Ising model on the spinel cation lattice, with J₁, J₂, W and h

The infinite spinel cation lattice has sites (1,1,−3), (3,−1,−1) of type A and (0,0,0), (2,2,0), (2,0,2), (0,2,2) of type B, repeated with periods (4,4,0), (4,0,4) and (0,4,4), with metric R² = x² + y² + z². Each site has a spin σ = ±1, and H = Σ J σᵢσⱼ + Σ W σᵢσⱼσₖ − Σ h σᵢ, counting each pair once, with couplings labelled by symmetry class. W acts on every image of the triangle (0,0,0), (−3,1,1), (0,2,2) (2 per site).

class | R² | example | pairs per site
1 | 8 | (0,0,0) to (2,2,0), B–B | 2
2 | 11 | (−3,1,1) to (0,0,0), A–B | 4

Bound the ground-state energy per site, E₀, for (J₁, J₂, W, h) = (5, 4, 1, 1), (20, 5, 6, 17) and (4, 1, 1, 15).

With spatial averages M = ⟨σ⟩, C = ⟨σᵢσⱼ⟩ and T = ⟨σᵢσⱼσₖ⟩, the energy per site is E = 2J₁C₁ + 4J₂C₂ + 2WT − (1/3)hM_A − (2/3)hM_B. An inequality that holds in every state of a small cluster can be averaged over all the cluster's symmetry images. That makes it a linear constraint on these moments in any configuration, periodic or not. Below, a, b, c, … are the values on a cluster's sites, in order, and brackets give the classes of their pairs. Each step adds a constraint that the last optimum violates, and minimizes E again. The steps were picked from a wider search, with the final certificate known.

For (5, 4, 1, 1), E = −(1/3)M_A − (2/3)M_B + 10C₁ + 16C₂ + 2T. Term by term, E ≥ −29 at the moments (M_A, M_B, C₁, C₂, T) = (1, 1, −1, −1, −1).
On the pair a (0,0,0), b (−3,1,1) [types BA; in class 2], L₁ = ⟨(1−a)(1−b)⟩ = 1 − M_A − M_B + C₂ ≥ 0. It was −2 at the last optimum; now linear programming gives E ≥ −85/3 at (−1, 1, −1, −1, −1).
On (0,0,0), (2,2,0) [types BB; in class 1], L₂ = ⟨(1−a)(1−b)⟩ = 1 − 2M_B + C₁ ≥ 0. It was −2; now E ≥ −28 at (0, 0, −1, −1, −1).
On the triangle a (0,0,0), b (−3,1,1), c (0,2,2) [types BAB; ac in class 1; ab, bc in 2], ⟨(a+b+c)²⟩ = 3 + 2C₁ + 4C₂ ≥ 1, as the sum is odd, so L₃ = 1 + C₁ + 2C₂ ≥ 0. It was −2; now E ≥ −37/3 at (1, 0, −1, 0, −1).
On (0,0,0), (2,2,0), (2,0,2) [types BBB; all pairs in class 1], (a+b+c)² ≥ 1 gives L₄ = 1 + 3C₁ ≥ 0. It was −2; now E ≥ −11 at (1/3, 1/3, −1/3, −1/3, −1).
On the tetrahedron a (3,−1,−1), b (0,0,0), c (2,2,0), d (2,0,2) [types ABBB; bc, bd, cd in 1; ab, ac, ad in 2], ⟨(a+b+c+d−1)²⟩ = 5 − 2M_A − 6M_B + 6C₁ + 6C₂ ≥ 1, so L₅ = 2 − M_A − 3M_B + 3C₁ + 3C₂ ≥ 0. It was −4/3; now E ≥ −97/9 at (1, −1/3, −1/3, −1/3, −1).
On (0,0,0), (−3,1,1), (0,2,2) [types BAB; ac in 1; ab, bc in 2; abc in T], L₆ = ⟨(1+a)(1+b)(1+c)⟩ = 1 + M_A + 2M_B + C₁ + 2C₂ + T ≥ 0. It was −2/3; now E ≥ −85/9 at (1, −1/3, −1/3, −1/3, −1/3).
On the regular tetrahedron a (0,0,0), b (2,2,0), c (2,0,2), d (0,2,2) [types BBBB; all pairs in class 1], ⟨(a+b+c+d+1)²⟩ = 5 + 8M_B + 12C₁ ≥ 1, so L₇ = 1 + 2M_B + 3C₁ ≥ 0. It was −2/3; now E ≥ −28/3 at (4/5, −1/5, −1/5, −2/5, −2/5).
On a (3,−1,−1), b (−1,3,−1), c (0,0,0), d (2,2,0), e (2,0,2), f (0,2,2), g (−1,−1,3) [types AABBBBA], add these lines, whose means follow the arrows:
  −(a + b + g) → −3M_A
  −(d + e + f) − 2c → −5M_B
  cd + ce + cf + de + df + ef → 6C₁
  ac + ad + ae + bc + bd + bf + cg + eg + fg → 9C₂
Over 2⁷ states the least sum is −5, so L₈ = 5 − 3M_A − 5M_B + 6C₁ + 9C₂ ≥ 0. It was −6/5; now E ≥ −26/3 at (0, 0, −1/3, −1/3, 0).
The certificate is E + 26/3 = (5/2)L₃ + (2/3)L₅ + 2L₆ + (1/18)L₇ + (5/9)L₈, in which no term is negative. From above, a search of periodic cells suggests σ = −1 on type A and σ = +1 on type B. Per cell 0 of 12 and 24 of 24 pairs are antiparallel, and the moments are (−1, 1, 1, −1, −1), so −26/3 ≤ E₀ ≤ −25/3. The gap, (1/18)·6 = 1/3, comes from L₇ = 6. The search did not close it.
Relative to the ordering energy (a uniformly random configuration’s energy minus this one’s), 25/3, the gap went 248%, 240%, 236%, 48%, 32%, 29%, 13%, 12%, 4.0%, and dropping one constraint widens it to 18% (L₃), 7.1% (L₅), 28% (L₆) or 12% (L₈). Dropping just L₇ costs nothing.

For (20, 5, 6, 17), E = −(17/3)M_A − (34/3)M_B + 40C₁ + 20C₂ + 12T. With L₁ to L₈, E ≥ −157/5 at (3/5, 0, −1/3, −2/15, −1).
On a (2,−2,−4), b (4,0,−4), c (1,1,−3), d (2,−4,−2), e (0,−2,−2), f (6,0,−2), g (4,2,−2), k (3,−1,−1), l (4,−4,0), m (6,−2,0), o (0,0,0), p (2,2,0), r (1,−3,1), s (5,1,1), t (4,−2,2), u (2,0,2) [types BBABBBBABBBBAABB], add:
  −(c + r + s) − 9k → −12M_A
  −2(a + b + d + e + f + g + l + m + o + p + t + u) → −24M_B
  6(ad + bf + lm) + 5(ae + bg + de + fg + lt + mt) + 3(op + ou + pu) − (ab + dl + fm) → 54C₁
  3(ak + bk + dk + fk + kl + km) + 2(ek + gk + ko + kp + kt + ku) + ac + bc + ce + cg + co + cp + dr + er + fs + gs + lr + ms + or + ps + rt + ru + st + su → 48C₂
  3(abk + dkl + fkm) + 2(eko + gkp + ktu) + ace + bcg + cop + der + fgs + lrt + mst + oru + psu → 24T
Over 2¹⁶ states the least sum is −46, so L₉ = 23 − 6M_A − 12M_B + 27C₁ + 24C₂ + 12T ≥ 0. It was −24/5; now E ≥ −253/9 at (1, 1/3, −1/3, 1/3, −1).
On the sites of L₇, ⟨(a+b+c+d−1)²⟩ = 5 − 8M_B + 12C₁ ≥ 1, so L₁₀ = 1 − 2M_B + 3C₁ ≥ 0. It was −2/3; now E ≥ −83/3 at (1, 0, −1/3, 1/6, −1).
On the sites of L₉, add:
  −(c + r + s) − 11k → −14M_A
  −(a + b + d + e + f + g + l + m + o + p + t + u) → −12M_B
  4(ad + bf + lm) + 3(ae + bg + de + fg + lt + mt + op + ou + pu) − (eo + gp + tu) − 2(ab + dl + fm) → 30C₁
  2(ak + bk + dk + fk + kl + km) + ac + bc + ce + cg + co + cp + dr + ek + er + fs + gk + gs + ko + kp + kt + ku + lr + ms + or + ps + rt + ru + st + su → 36C₂
  4(abk + dkl + fkm) + 3(eko + gkp + ktu) + ace + bcg + cop + der + fgs + lrt + mst + oru + psu → 30T
Over 2¹⁶ states the least sum is −42, so L₁₁ = 21 − 7M_A − 6M_B + 15C₁ + 18C₂ + 15T ≥ 0. It was −3; now E ≥ −241/9 at (1/3, 0, −1/3, −1/9, −7/9).
The certificate is E + 241/9 = (1/9)L₆ + (277/108)L₇ + (31/54)L₉ + (421/108)L₁₀ + (1/3)L₁₁. Take σ = −1 only where 3x − 5z ≡ 0, 2, 4, 6, 8, 16 mod 24 (36-site cell). Per cell 48 of 72 and 80 of 144 pairs are antiparallel, which matches the optimum, so E₀ = −241/9.
Relative to the ordering energy, 241/9, the gap went 17%, 5.0%, 3.3%, 0, and dropping one constraint reopens it to 0.33% (L₆), 2.0% (L₉), 3.0% (L₁₀) or 3.3% (L₁₁). Dropping just L₇ costs nothing. The simpler choice of σ = −1 only at (3,−1,−1), (−2,−2,0), (5,1,1), (−6,0,2), (2,0,2), (0,2,2), (0,4,4), (0,0,8), with periods (4,0,4), (0,8,0), (−4,4,8) (18-site cell) has moments (1/3, 0, −1/3, −2/9, −5/9), so the certificate's nonzero term is L₁₁ = 4/3, and it lies (1/3)·(4/3) = 4/9 above the lower bound.

For (4, 1, 1, 15), E = −5M_A − 10M_B + 8C₁ + 4C₂ + 2T. With L₁ to L₁₁, E ≥ −10 at (1, 1/2, 0, 1/2, −1).
On (0,0,0), (−3,1,1), (0,2,2) [types BAB; ac in class 1; abc in T], ⟨(1−a)(1−b)(1+c) + (1+a)(1−b)(1−c)⟩ = 2 − 2M_A − 2C₁ + 2T, so L₁₂ = 1 − M_A − C₁ + T ≥ 0. It was −1; now E ≥ −17/2 at (1/2, 1/2, 0, 0, −1/2).
On (3,−1,−1), (0,0,0), (3,3,3) [types ABA; ab in 2; bc in a further class 5′, with R² = 27; ac in a further class 6, with R² = 32], (a+b−c)² ≥ 1 gives 1 + C₂ − C₅′ − C₆ ≥ 0. On a (3,−1,−1), b (0,0,0), c (2,2,0), d (2,0,2), e (0,2,2) [types ABBBB; bc, bd, be, cd, ce, de in 1; ab, ac, ad in 2; ae in 5′], ⟨(a+b+c+d+e−2)²⟩ = 9 − 4M_A − 16M_B + 12C₁ + 6C₂ + 2C₅′ ≥ 1, so 4 − 2M_A − 8M_B + 6C₁ + 3C₂ + C₅′ ≥ 0. On a (1,1,−3), b (3,−1,−1), c (−1,3,−1), d (0,0,0), e (2,2,0) [types AAABB; de in 1; ad, ae, bd, be, cd, ce in 2; ab, ac in a further class 3, with R² = 12; bc in 6], ⟨(a+b+c+d+e−2)²⟩ = 9 − 12M_A − 8M_B + 2C₁ + 12C₂ + 4C₃ + 2C₆ ≥ 1, so 4 − 6M_A − 4M_B + C₁ + 6C₂ + 2C₃ + C₆ ≥ 0. On the centred tetrahedron a (5,−3,−3), b (1,1,−3), c (3,−1,−1), d (1,−3,1), e (5,1,1) [types AAAAA; ac, bc, cd, ce in 3; ab, ad, ae, bd, be, de in 6], ⟨(a+b−c+d+e−2)²⟩ = 9 − 12M_A − 8C₃ + 12C₆ ≥ 1, so 2 − 3M_A − 2C₃ + 3C₆ ≥ 0. Adding these four with weights 4, 4, 1 and 1 cancels C₃, C₅′ and C₆ and leaves L₁₃ = 26 − 17M_A − 36M_B + 25C₁ + 22C₂ ≥ 0. It was −1/2; now E ≥ −59/7 at (5/7, 2/7, −1/7, 0, −3/7).
The certificate is E + 59/7 = (3/7)L₁ + (1/7)L₅ + 2L₁₀ + 2L₁₂ + (1/7)L₁₃. Take σ = −1 only at (1,1,−3), (6,0,−2), (0,6,−2), (2,−6,0), (−2,−2,0), (4,4,0), (−2,6,0), (4,−2,2), (2,0,2), (0,2,2), (−5,3,3), (−2,0,6), with periods (8,−4,4), (4,8,−4), (−4,4,8) (42-site cell). Per cell 48 of 84 and 84 of 168 pairs are antiparallel, which matches the optimum, so E₀ = −59/7.
Relative to the ordering energy, 59/7, the gap went 19%, 0.85%, 0, and dropping one constraint reopens it to 0.19% (L₁), 0.19% (L₅), 14% (L₁₀), 19% (L₁₂) or 0.85% (L₁₃). As M_A = 5/7 − (54/7)L₁ − (4/7)L₅ − 3L₁₀ + (3/7)L₁₃, any configuration within ε of E₀ has 5/7 − 18ε ≤ M_A ≤ 5/7 + 3ε.

The searches whose results were kept took 2 s.